Choosing moments to bound the energy of a C₁₂H₁₂ non-Kekulé diradical with one hexagon in the Pariser–Parr–Pople model

The molecule is C₁₂H₁₂, with the SMILES [CH2]C(=C)C(=C)c1cccc([CH2])c1. Its 12 carbons, numbered in that order, have one π orbital each, and the 12 bonds are 1–2–3, 4–5, 6–7–8–9–10–11, 2–4, 4–6, 6–12 and 10–12. The Hamiltonian is H = −t Σ hᵢⱼ + U Σ nᵢ↑nᵢ↓ + Σ Vᵢⱼ(nᵢ − 1)(nⱼ − 1), where hᵢⱼ = Σσ (c†ᵢσ cⱼσ + h.c.) hops along a bond. Here t = 2.4 eV and U = 11.26 eV. The geometry is idealized as flat, with bonds of 1.4 Å, regular rings, radial bonds from the rings and 120° angles in the chains; 1–2–4–5 and 2–4–6–12 are trans. The last sum has each pair of atoms once. At r Å apart, Vᵢⱼ is Ohno's form U/√(1 + (Ur/14.4)²) rounded to 0.01 eV, which at the shortest distances gives 7.59 eV at 1.40 Å, 5.25 eV at 2.425 Å and 4.68 eV at 2.80 Å.

E₀ is the lowest energy of this finite lattice model with 12 π electrons. Which of 11 families of constraints raise a lower bound on it most cheaply?

Bounds are rounded outwards (lower ones down, upper ones up), and in the table of candidates, shares between 1.5% and 2% are rounded down. Unless stated otherwise, gaps and percentages come from the printed numbers.

The Hückel levels are ±5.483, ±4.496, ±3.106, ±2.655, ±1.466 and 0 (twice) eV, so 12 free electrons leave an open shell, with two in the two orbitals at 0 eV, at a total of −34.41 eV. With the interaction, the best determinant found, with Sᶻ = 1, gives E₀ ≤ −23.363 eV, and a Lanczos vector of spin 1 over 853,776 determinants gives E₀ ≤ −24.748 eV. Their difference, 1.385 eV, serves as the correlation energy.

A ground state makes the matrix ⟨A†B⟩ positive semidefinite for A, B in any list of operators, and has ⟨A†(Σnᵢ − 12)⟩ = 0, so the least ⟨H⟩ under these conditions is a lower bound. The first list has 1, cᵢσ, nᵢ, nᵢ↑nᵢ↓, cᵢ↑cᵢ↓, the spins Sᵢ and their adjoints. Averaging over spin rotations and particle–hole conjugation leaves 311 unknown moments, and the bound is −34.411 eV, which up to rounding is no better than dropping the interaction. No state has the optimal moments found. They make atom 4 empty, single and double with probabilities p₀ = 0.000, p₁ = 1.000 and p₂ = 0.000, for which Cauchy–Schwarz limits √(⟨h₂₄⟩² + ⟨h₄₅⟩² + ⟨h₄₆⟩²) to √(8p₁)(√p₀ + √p₂) = 0.00, yet they have √(0.711² + 1.707² + 0.753²) = 2.00.

At atom 2 the equations of motion are
  [c₂↑, H] = −2.4c₁↑ − 2.4c₃↑ − 2.4c₄↑ + 11.26n₂↓c₂↑ + φc₂↑,
  [n₂↓c₂↑, H] = 11.26n₂↓c₂↑ + φn₂↓c₂↑ − 2.4(n₂↓c₁↑ − S⁻₂c₁↓ + c†₁↓c₂↑c₂↓) − 2.4(n₂↓c₃↑ − S⁻₂c₃↓ + c†₃↓c₂↑c₂↓) − 2.4(n₂↓c₄↑ − S⁻₂c₄↓ + c†₄↓c₂↑c₂↓),
where φ = 7.59(n₁ − 1) + 7.59(n₃ − 1) + 7.59(n₄ − 1) + 5.25(n₅ − 1) + … is the potential of the other atoms.
They suggest some of these 11 candidates, each taken together with adjoints, spin-rotated images and i ↔ j:
- Hubbard operators: nᵢ↓cᵢ↑ on the 12 atoms
- bond hops: c†ᵢσ cⱼσ′ on the 12 bonds
- bond pairs: cᵢσ cⱼσ′ on the 12 bonds
- spin-dressed electrons: Sᶻᵢcⱼ↑ + S⁻ᵢcⱼ↓ on the 12 bonds
- charge-dressed electrons: nᵢcⱼ↑ on the 12 bonds
- pair-dressed holes: c†ⱼ↓cᵢ↑cᵢ↓ on the 12 bonds
- electron triples: cᵢ↑cᵢ↓cⱼ↑ on the 12 bonds
- spin-dressed Hubbard operators: Sᶻᵢ(nⱼ↓ − ½)cⱼ↑ + S⁻ᵢ(nⱼ↑ − ½)cⱼ↓ on the 12 bonds
- distant spin dressings: Sᶻᵢcₖ↑ + S⁻ᵢcₖ↓ on the 16 pairs i, k two bonds apart
- distant charge dressings: nᵢcₖ↑ on the 16 pairs i, k two bonds apart
- three-site density matrices: ρ ⪰ 0 on the 16 connected triples

Each round tries every candidate left. The table gives the share of the remaining gap that it closes, and in brackets the moments that it adds. Of those that close at least 2% and a third of the round's largest share, the best per added moment is kept. A row ends when its family is kept. We stop after six rounds. Figures for sets whose bounds aren't printed use unrounded values.

candidate | round 1 | round 2 | round 3 | round 4 | round 5 | round 6
Hubbard operators | 49% (97)
bond hops | 78% (368) | 61% (368)
bond pairs | 27% (132) | 0% (132) | 11% (100)
spin-dressed electrons | 0% (248) | 14% (356) | 26% (340) | 38% (340)
charge-dressed electrons | 40% (248) | 49% (356) | 19% (340) | 16% (340) | 28% (540) | 23% (476)
pair-dressed holes | 27% (220) | 1.9% (340) | 9% (308) | 10% (308) | 17% (540) | 10% (476)
electron triples | 0% (160) | 6% (148) | 3% (132) | 3% (132) | 1.9% (132) | 0.1% (100)
spin-dressed Hubbard operators | 0% (280) | 1% (356) | 2% (356) | 1% (356) | 5% (540) | 6% (476)
distant spin dressings | 0% (377) | 15% (529) | 21% (529) | 18% (529) | 11% (817) | 6% (817)
distant charge dressings | 0% (377) | 35% (529) | 13% (529) | 8% (529) | 10% (845) | 7% (781)
three-site density matrices | 50% (588) | 33% (544) | 26% (464) | 17% (464) | 23% (400)

round | added | moments | largest block | seconds for the kept set | E₀ ≥ | gap/correlation energy
1 | Hubbard operators | 408 | 24 | 0.1 | −29.652 | 354%
2 | bond hops | 776 | 25 | 0.7 | −26.660 | 138%
3 | bond pairs | 876 | 25 | 0.7 | −26.442 | 122%
4 | spin-dressed electrons | 1216 | 48 | 1.5 | −25.791 | 75%
5 | three-site density matrices | 1616 | 48 | 3.9 | −25.553 | 58%
6 | charge-dressed electrons | 2092 | 72 | 7.7 | −25.368 | 45%

The distant charge dressings work together with the Hubbard operators: they raise the bound by under 0.001 eV in round 1, but by 1.728 eV in round 2. Once the bond hops are in, the gain from charge-dressed electrons falls from 2.379 eV to 0.360 eV. Leaving one family out of the final set multiplies its gap by 1.19 (Hubbard operators), 2.5 (bond hops), 1.02 (bond pairs), 1.94 (spin-dressed electrons), 1.20 (three-site density matrices) and 1.30 (charge-dressed electrons).

Here are some uncertified moments of the optima found, beside the trial state's. Some spin correlations are left out.

moment | round 1 | round 2 | round 6 | trial state
⟨n₁↑n₁↓⟩ | 0.087 | 0.102 | 0.110 | 0.109
⟨n₂↑n₂↓⟩ | 0.214 | 0.202 | 0.199 | 0.200
⟨n₃↑n₃↓⟩ | 0.089 | 0.103 | 0.110 | 0.112
⟨n₄↑n₄↓⟩ | 0.216 | 0.186 | 0.194 | 0.192
⟨n₅↑n₅↓⟩ | 0.145 | 0.142 | 0.150 | 0.157
⟨n₆↑n₆↓⟩ | 0.223 | 0.205 | 0.208 | 0.209
⟨n₇↑n₇↓⟩ | 0.198 | 0.168 | 0.182 | 0.192
⟨h₁₂⟩ | 1.264 | 1.262 | 1.233 | 1.239
⟨h₂₃⟩ | 1.273 | 1.270 | 1.238 | 1.253
⟨h₂₄⟩ | 0.769 | 0.767 | 0.692 | 0.631
⟨h₄₅⟩ | 1.578 | 1.548 | 1.592 | 1.649
⟨h₄₆⟩ | 0.792 | 0.804 | 0.720 | 0.643
⟨h₆₇⟩ | 1.171 | 1.150 | 1.144 | 1.165
⟨h₆,₁₂⟩ | 1.248 | 1.248 | 1.238 | 1.255
⟨S₁·S₂⟩ | – | – | −0.258 | −0.259
⟨S₂·S₃⟩ | – | – | −0.258 | −0.262
⟨S₂·S₄⟩ | – | – | −0.079 | −0.061
⟨S₄·S₅⟩ | – | – | −0.385 | −0.401
⟨S₄·S₆⟩ | – | – | −0.079 | −0.061
⟨S₆·S₇⟩ | – | – | −0.196 | −0.191

With the multipliers checked in interval arithmetic, the families kept give −25.368 ≤ E₀ ≤ −24.748 eV. For the plain Hubbard model on the same graph, in units of t, here is the bracket with the first list and Hubbard operators, and the share of it that one more family closes.

model | Hubbard, U = 1t | Hubbard, U = 2t | Hubbard, U = 4t
E₀ ≤ | −11.785 | −9.674 | −6.660
E₀ ≥ | −12.101 | −10.337 | −7.832
bond hops | 1% | 4% | 6%
bond pairs | 0% | 0% | 0%
spin-dressed electrons | 62% | 61% | 56%
charge-dressed electrons | 15% | 18% | 20%
pair-dressed holes | 10% | 9% | 7%
electron triples | 0% | 0% | 0%
spin-dressed Hubbard operators | 14% | 19% | 27%
distant spin dressings | 58% | 46% | 31%
distant charge dressings | 20% | 11% | 5%
three-site density matrices | 28% | 23% | 23%